Is there a complete gap above band 1 of a hexagonal lattice with space group P6̄?

An atom in the infinite continuum has H = −∇² + V with

V = −cos z + 0.4 [sin x − sin y − sin(x − y)] cos z − 0.2 [sin(2x − y) − sin(x − 2y) − sin(x + y)].

The coordinates are the phases bᵢ·r of the cell's reciprocal basis, so ∇² = ∂x² + ∂x∂y + ∂y² + 0.5∂z², with energies in units of ħ²b₁²/2m. Reciprocal vectors G = (h, j, l) have integer entries, and |G|² = h² + hj + j² + 0.5l². Bound Δ = min E₂(k) − max E₁(k), over the whole Brillouin zone of the primitive cell.

Bounds are rounded outwards (lower ones down, upper ones up), and squared distances are rounded up. Percentages and bounds on Δ come from the printed numbers, unless marked “before rounding” or “by slope”.

Term by term V ≥ −(1×1 + 0.4×3 + 0.2×3) = −2.8, and subdividing the cell proves V ≥ v = −2.04.

Symmetry and time reversal leave 1/12 of the zone, a polyhedron with corners Γ = (0, 0, 0), A = (0, 0, 1/2), K′ = (2/3, −1/3, 0), K = (1/3, 1/3, 0), H′ = (2/3, −1/3, 1/2) and H = (1/3, 1/3, 1/2), where |k|² ≤ 11/24. Plane waves up to a cutoff give upper bounds. On the rest H(k) ≥ d(G) = (|G| − |k|max)² − 2.04. If every d exceeds 0.3, subtracting Σ V|G⟩⟨G|V/(d − 0.3) over them (Schur) gives a lower matrix, whose levels below 0.3 are lower bounds at every k. Where a coarse search puts the edges, the two matrices give:

G² up to | waves | least d | E₁ at H′ | E₂ at M = (1/2, 0, 0)
2 | 23 | (√3 − 0.677)² − 2.04 ≈ −0.9 | ≤ −0.437, no lower bound | ≤ −0.208, no lower bound
4.5 | 73 | (√5 − 0.677)² − 2.04 ≈ 0.4 | [−2.312, −0.549] | [−1.536, −0.262]
7.5 | 157 | (√8 − 0.677)² − 2.04 ≈ 2.6 | [−0.5692, −0.5670] | [−0.26915, −0.26858]
11.5 | 273 | (√12 − 0.677)² − 2.04 ≈ 5.7 | [−0.56801, −0.56790] | [−0.268851, −0.268783]

With 273 waves, the symmetry points and corners show that Δ ≤ −0.268 + 0.569 = 0.301:

k | levels for V = 0 | E₁ | E₂
Γ | 0, 1/2 (×2) | [−0.696, −0.695] | [0.190, 0.191]
A | 1/8 (×2) | [−0.694, −0.693] | [0.192, 0.193]
M = (1/2, 0, 0) | 1/4 (×2) | [−0.588, −0.587] | [−0.269, −0.268]
K′ | 1/3 (×3) | [−0.569, −0.568] | [−0.255, −0.254]
L = (1/2, 0, 1/2) | 3/8 (×4) | [−0.587, −0.586] | [−0.266, −0.265]
H′ | 11/24 (×6) | [−0.569, −0.567] | [−0.252, −0.251]

In between, use that H(k) − |k|² is affine in k. Cut the domain into eight cells and freeze the lowest state of each centre. Its energy is at least E₁ and convex in k, so the corners prove E₁ ≤ −0.431:

corners (worst 6 cells) | top Ritz value there
(1/3, −1/6, 1/4), K′, H′, H | −0.581, −0.475, −0.505, −0.431
(1/6, 1/6, 1/4), A, (1/3, −1/6, 1/4), H | −0.628, −0.656, −0.613, −0.432
(1/6, 1/6, 1/4), K′, K, H | −0.582, −0.433, −0.507, −0.474
Γ, K′, (1/3, −1/6, 1/4), (1/6, 1/6, 1/4) | −0.658, −0.434, −0.628, −0.613
(1/3, −1/6, 1/4), A, H′, H | −0.613, −0.636, −0.453, −0.436
Γ, K′, K, (1/6, 1/6, 1/4) | −0.638, −0.437, −0.454, −0.614

For E₂, cut the domain afresh, and in each cell add to the lower matrix a large multiple of the projector on the centre's lowest state. That has rank one, so the least eigenvalue μ is still at most E₂. For any point c, μ − |k − c|² is concave in k, so its least value at the corners bounds the whole cell. With rounded entries this gives E₂ ≥ −0.410:

corners (worst 6 cells) | μ there | c | squared distance to c | least difference
Γ, K′, K, (1/6, 1/6, 1/4) | 0.149, −0.331, −0.320, −0.136 | (0.51, −0.01, 0) | 0.256, 0.079, 0.089, 0.120 | −0.410
(1/3, −1/6, 1/4), A, H′, H | −0.135, 0.150, −0.321, −0.323 | (0.5, 0, 0.5) | 0.115, 0.250, 0.084, 0.084 | −0.407
(1/6, 1/6, 1/4), K′, K, H | −0.172, −0.304, −0.279, −0.277 | (0.51, −0.02, 0.24) | 0.089, 0.103, 0.123, 0.128 | −0.407
(1/3, −1/6, 1/4), K′, H′, H | −0.170, −0.281, −0.278, −0.297 | (0.49, 0.01, 0.26) | 0.084, 0.123, 0.118, 0.108 | −0.405
Γ, A, (1/3, −1/6, 1/4), H | 0.175, 0.179, −0.141, −0.347 | (0.33, 0.27, 0.47) | 0.382, 0.272, 0.214, 0.005 | −0.355
Γ, K′, (1/3, −1/6, 1/4), (1/6, 1/6, 1/4) | 0.167, −0.335, −0.135, −0.137 | (0.59, −0.26, 0.04) | 0.264, 0.007, 0.073, 0.203 | −0.342

Conversely, E₁ ≥ −0.56801 at H′ and E₂ ≤ −0.268783 at M = (1/2, 0, 0), so Δ ≤ 0.299227. The slack is the distance to that, as a share of its size. Now bisect the worst cell repeatedly, each half keeping its parent's bound if that is better. Here the corner values and distances aren't rounded. For comparison, the last column uses only that √(E + 2.04) has slope at most 1 in k, with at least as many cells.

cells | max E₁ ≤ | min E₂ ≥ | Δ ≥ | slack | time | Δ ≥, by slope
3 + 3 | −0.416 | −0.422 | −0.006 | 102% | 0.4 s | −1.756
8 + 8 | −0.431 | −0.409 | 0.022 | 93% | 1.4 s | −1.490
40 + 40 | −0.507 | −0.310 | 0.197 | 34% | 8.4 s | −0.734
200 + 200 | −0.556 | −0.279 | 0.277 | 7.4% | 43 s | −0.317
800 + 800 | −0.5671 | −0.2694 | 0.2977 | 0.51% | 170 s | −0.072

So 0.2977 ≤ Δ ≤ 0.299227, and the gap is complete. Before rounding, the cutoff's uncertainty in the two levels behind the upper bound makes up 13% of this interval. The cells that could still hold the edges are too spread out to locate them.

The same proof at other depths gives:

V scaled by | max E₁ | min E₂ | Δ
0.25 | [0.259, 0.267] | [0.201, 0.207] | [−0.066, −0.052]
0.5 | [0.014, 0.026] | [0.080, 0.090] | [0.054, 0.076]
0.75 | [−0.265, −0.252] | [−0.085, −0.074] | [0.167, 0.191]
1 | [−0.56801, −0.5671] | [−0.2694, −0.268783] | [0.2977, 0.299227]

The gap opens between 0.25 and 0.5 times this depth.